Eleven strictly correlated electrons in a three-dimensional harmonic dot

In continuous three-dimensional space, eleven electrons have the angle-averaged density ρ of oscillator orbitals of unit length. By radial nodes and angular momentum, the occupations are 2 in (0, 0), 6 in (0, 1), 2 in (1, 0) and 1 in (0, 2). Pairs at distance d repel with w = exp(−d/5)/d. V is the least mean repulsion of any plan, a joint distribution of the 11 positions with density ρ.

Bounds on V are rounded outwards (lower ones down, upper ones up), and percentages come from the printed numbers unless stated otherwise.

A first bound uses only ∫r²ρ = 2·1.5 + 6·2.5 + 2·3.5 + 1·3.5 = 28.5. As Σ_{i<j} d² = 11Σ|r_i|² − |Σr_i|², the mean d² of the 55 pairs is at most (1/5)·28.5 = 5.7, and since w is falling and convex in d², V is at least 55 times w at that d²: V ≥ 14.2.

Upper bounds. The mean number N(r) within r is 1, 2, … at r = 0.700, 0.928, 1.11, 1.27, 1.41, 1.56, 1.70, 1.86, 2.05, 2.31. Cut ρ into 2200 thin shells of equal weight, deal them into 200 equally likely configurations, optimize each one's angles and rotate it at random. Placing electrons at N(r) = t, 1 + t, 2 + t, … for 0 < t < 1 gives V ≤ 18.104, the zigzag t, 2 − t, 2 + t, 4 − t, 4 + t, … gives 18.052, and annealing the deal gives 18.042 (15 s).

Lower bounds. Suppose w ≥ g = u(r) + u(r′) + Σ_{l≤L} K_l(r, r′) P_l(cos θ) at all radii and mutual angles θ, where each kernel K_l is positive semidefinite. Summed over all pairs and self-pairs, its term is a sum of squared multipole moments, which average at least those of ρ (zero for l > 0). So V ≥ 10∫ρu + ½∬ρρK₀ − ½Σ∫ρK_l(r, r). A semidefinite program finds g in 20 radial splines, and interval arithmetic checks it everywhere, lowering it slightly where needed. Gaps to the best plan are relative to its repulsion:
L | unknowns | V ≥ | gap | time | g at r = r′ = 1.5
0 | 210 | 11.566 | 36% | 4 s | 0.183
1 | 420 | 16.775 | 7.0% | 7 s | 0.306 + 0.185 cos θ
2 | 630 | 17.736 | 1.7% | 7 s | 0.347 + 0.246 cos θ + 0.082 P₂
3 | 840 | 18.010 | 0.18% | 10 s | 0.372 + 0.292 cos θ + 0.135 P₂ + 0.041 P₃
4 | 1050 | 18.011 | 0.17% | 14 s | 0.374 + 0.296 cos θ + 0.140 P₂ + 0.044 P₃ + 0.002 P₄

So 18.011 ≤ V ≤ 18.042. What follows is uncertified. In the best plan, multipole fluctuations account for 4% of the unrounded gap (l = 1), 6% (l = 2), 4% (l = 3) and 3% (l = 4). The rest is any other l, w − g on the plan's pairs, and discretization.

The bound's derivative approximates the Kantorovich potential v = δV/δρ; a trap −v would balance the repulsion. The last three columns are averages over the best plan, for an electron at r and for the count within r:
r | N(r) | ρ | v − v(2.8) | outward force | distance to nearest neighbour | count's variance
0.39 | 0.20 | 0.78 | 3.53 | 0.96 | 1.3 | 0.16
0.58 | 0.61 | 0.66 | 3.32 | 1.3 | 1.3 | 0.24
0.86 | 1.67 | 0.50 | 2.89 | 1.7 | 1.3 | 0.31
1.1 | 2.95 | 0.39 | 2.46 | 1.9 | 1.3 | 0.31
1.2 | 3.57 | 0.35 | 2.28 | 1.9 | 1.3 | 0.28
1.4 | 4.92 | 0.28 | 1.91 | 1.8 | 1.4 | 0.50
1.6 | 6.31 | 0.21 | 1.55 | 1.7 | 1.5 | 0.25
1.7 | 6.99 | 0.18 | 1.39 | 1.7 | 1.6 | 0.34
1.9 | 8.24 | 0.13 | 1.07 | 1.5 | 1.6 | 0.80
2.1 | 9.25 | 0.079 | 0.784 | 1.4 | 1.7 | 0.47
2.5 | 10.46 | 0.023 | 0.298 | 1.1 | 1.9 | 0.25
2.8 | 10.82 | 0.0073 | 0 | 0.90 | 2.3 | 0.14

How closely the rounded series for g follow w at r = r′ = 1.5:
θ | w | L = 1 | L = 2 | L = 4
15° | 2.361 | 0.485 | 0.658 | 0.823
30° | 1.103 | 0.466 | 0.611 | 0.732
45° | 0.692 | 0.437 | 0.541 | 0.610
60° | 0.494 | 0.399 | 0.460 | 0.485
75° | 0.380 | 0.354 | 0.378 | 0.380
90° | 0.308 | 0.306 | 0.306 | 0.305
105° | 0.261 | 0.258 | 0.251 | 0.257
120° | 0.229 | 0.214 | 0.214 | 0.227
150° | 0.193 | 0.146 | 0.185 | 0.191
180° | 0.183 | 0.121 | 0.183 | 0.176

Each program's dual is a relaxed pair distribution. In any plan 11 + 2⟨Σ_{i<j} P_l(cos θ)⟩ is a mean square, but these distributions need to keep it nonnegative only for l ≤ L:
l | L = 1 | L = 2 | L = 4 | plan
1 | 0.3 | 0.1 | 0.02 | 0.04
2 | −40 | 1.5 | 1.5 | 1.5
3 | 26 | −28 | 1.1 | 0.8
4 | 43 | 52 | 0.9 | 2.3
5 | −6 | 1.4 | 35 | 36
6 | −10 | 29 | 11 | 11

Some of the plan's configurations, as radii and angles from the outermost, with their repulsion before rounding:
2.9 at 0°, 1.7 at 89°, 1.7 at 89°, 1.7 at 88°, 1.6 at 134°, 1.6 at 133°, 1.6 at 133°, 1.1 at 53°, 1.1 at 52°, 1.1 at 52°, 0.31 at 179°: repulsion 18.2
2.7 at 0°, 2.0 at 80°, 2.0 at 143°, 1.8 at 103°, 1.6 at 83°, 1.4 at 123°, 1.3 at 134°, 1.2 at 58°, 1.0 at 59°, 0.86 at 45°, 0.45 at 142°: repulsion 18.0
2.4 at 0°, 2.2 at 142°, 2.1 at 78°, 1.8 at 101°, 1.6 at 82°, 1.5 at 124°, 1.3 at 134°, 1.2 at 59°, 0.96 at 60°, 0.82 at 50°, 0.54 at 143°: repulsion 18.0
2.4 at 0°, 2.3 at 143°, 1.9 at 140°, 1.8 at 74°, 1.8 at 74°, 1.4 at 78°, 1.4 at 78°, 1.2 at 82°, 0.84 at 132°, 0.84 at 132°, 0.61 at 3°: repulsion 18.0
2.5 at 0°, 2.2 at 149°, 2.0 at 133°, 1.9 at 74°, 1.6 at 76°, 1.5 at 71°, 1.3 at 91°, 1.1 at 75°, 0.95 at 134°, 0.74 at 132°, 0.67 at 13°: repulsion 18.0